An off-centre donor in a parabolic well

The confinement has ω_z = 4. In effective atomic units and without spin, H = ½p² + 8(z − 0.5)² − 1/r. Enclose E, the lowest level with L_z = m = 0, in the 3D continuum.

Bounds, including intermediate ones, are rounded outwards (lower ones down, upper ones up). Gaps and percentages come from the printed numbers.

Expanded, H = H₀ − 1/r with H₀ = ½p² + 8z² − 8z + 2. Its spectrum in the sector starts at E₀ = 0.5·4 = 2.

Dropping the harmonic terms leaves the Coulomb level n = 1, so E ≥ −1/2. Giving 0.285p² to the attraction puts its level n = 1 at −0.5/0.57. Then H₀ − 0.285p² starts at 2·√0.43 ≥ 1.3114. Together, E ≥ 0.4342. From above, the trial function e^(−λr) with nℓ = 1s has ⟨H⟩ = 0.5λ² − λ + 2 + 8/λ², and λ = 2.3 gives E ≤ 3.8573.

To prove E ≥ ε, show that H − ε has no negative eigenvalue. For a share t of the kinetic energy, write H − ε = [t(p² + λ²)/2 − 1/r] + W. The bracket is diagonal in the Sturmians, which are Coulomb functions with the common exponent λ and ⟨1/r⟩ = 1. Its entries are tλn − 1, with n = radial nodes + ℓ + 1, so only the first few are negative. If W ≥ 0, then W ≥ WP(PWP)⁻¹PW for any projector P (Aronszajn), and with P on a few Sturmians that leaves a finite matrix. For one function φ, with w = ⟨s, Wφ⟩ on each Sturmian s, the determinant changes sign, so that one negative eigenvalue is lifted, if ⟨φ, Wφ⟩ + Σw²/(tλn − 1) < 0. Sturmians left out of a table have w = 0.

Take t = 0.23, λ = 3 and ε = 0.71. Then H₀ − 0.115p² starts at 2·√0.77 ≥ 1.7549. That is at least ε + tλ²/2 = 1.745, so W ≥ 0. For the single Sturmian φ with nℓ = 1s,
  Wφ = [2.31/r − 3.21 + 8z² − 8z]φ.
The table has each operator's element between s and φ at λ = 1. By scaling, w is their sum with the weights −3.21/3 = −1.07, 8/3³ ≈ 0.29630 and −8/3² ≈ −0.88889, plus 2.31 for s = φ.
s (nℓ) | overlap | z² | z | w | tλn − 1 | w²/(tλn − 1)
1s | 1 | 1 | 0 | 1.536 | −0.31 | −7.611
2s | −√2/2 | −3√2/2 | 0 | 0.1281 | 0.38 | 0.04318
2p | 0 | 0 | √2 | −1.257 | 0.38 | 4.158
3s | 0 | √3 | 0 | 0.5132 | 1.07 | 0.2461
3p | 0 | 0 | −√2/2 | 0.6285 | 1.07 | 0.3692
3d | 0 | √6 | 0 | 0.7258 | 1.07 | 0.4923
4s | 0 | −1/2 | 0 | −0.1482 | 1.76 | 0.012
4d | 0 | −1 | 0 | −0.2963 | 1.76 | 0.04988
The last column and ⟨φ, Wφ⟩ = 1.536 add up to −0.70 < 0. That lifts the bracket's only negative entry, so E ≥ 0.71.

Now P takes all Sturmians with n ≤ N. The upper bound is Rayleigh–Ritz's in the same shells, with its own λ, and both are checked in interval arithmetic.
N | functions | λ | t | lower | upper | gap/binding | seconds, given λ
1 | 1 | 3 | 0.23 | 0.71 | 3.9 | 4.4 | 0.02
2 | 3 | 3 | 0.18 | 1.00 | 1.86 | 1.2 | 0.03
3 | 6 | 2.4 | 0.23 | 1.06 | 1.73 | 0.93 | 0.02
5 | 15 | 3 | 0.15 | 1.16 | 1.41 | 0.35 | 0.02
7 | 28 | 3 | 0.14 | 1.215 | 1.323 | 0.15 | 0.03
10 | 55 | 4 | 0.082 | 1.260 | 1.2891 | 0.040 | 0.03
14 | 105 | 5 | 0.053 | 1.2746 | 1.2820 | 0.010 | 0.06
20 | 210 | 5 | 0.053 | 1.27994 | 1.28068 | 0.0010 | 0.1
28 | 406 | 5 | 0.053 | 1.280504 | 1.2805493 | 6.3e-5 | 0.5
36 | 666 | 6 | 0.0378 | 1.2805417 | 1.2805448 | 4.3e-6 | 3
The binding energy obeys 0.7194552 ≤ E₀ − E ≤ 0.7194583, and relative gaps use its lower end. The earlier lower bounds fall short of the best upper one by 247% (free atom), 118% (shared kinetic energy) and 79% (one-function projection). For a host like CdTe (mass 0.1, permittivity 10) the energy unit is 27.2 meV, so this level lies about 19.6 meV below E₀.

Keeping only the lowest angular momenta, at N = 20 and the same λ, with t searched afresh:
max ℓ | its weight in ψ at N = 36 (uncertified) | lower | upper
0 | 0.6536 | 0.51 | 3.6
1 | 0.2082 | 1.02 | 1.68
2 | 0.0524 | 1.03 | 1.65
3 | 0.0577 | 1.14 | 1.41
4 | 0.0058 | 1.16 | 1.39

The best Ritz function's moments (uncertified), with the first trial's in brackets, are ⟨1/r⟩ ≈ 1.13 (2.30), ⟨x² + y²⟩ ≈ 1.59 (0.378), ⟨z²⟩ ≈ 0.332 (0.189) and ⟨z⟩ ≈ 0.456 (0).

Varying the offset, which leaves E₀ the same:
offset | binding at least | at most
0.05 | 0.95963 | 0.95964
0.3 | 0.85783 | 0.85785
0.5 | 0.71945 | 0.71946
0.65 | 0.61943 | 0.61957

The sector's lowest level of H + gz is concave in g, and its slope is the mean ⟨z⟩. So the chords between lower bounds at ±g and E ≤ 1.2805448 enclose that mean.
g | lower at g | lower at −g | mean ≥ | ≤
2 | 2.0669391 | 0.2399483 | 0.39 | 0.53
0.2 | 1.3704370 | 1.1880990 | 0.449 | 0.463
0.02 | 1.2896456 | 1.2714119 | 0.4550 | 0.4567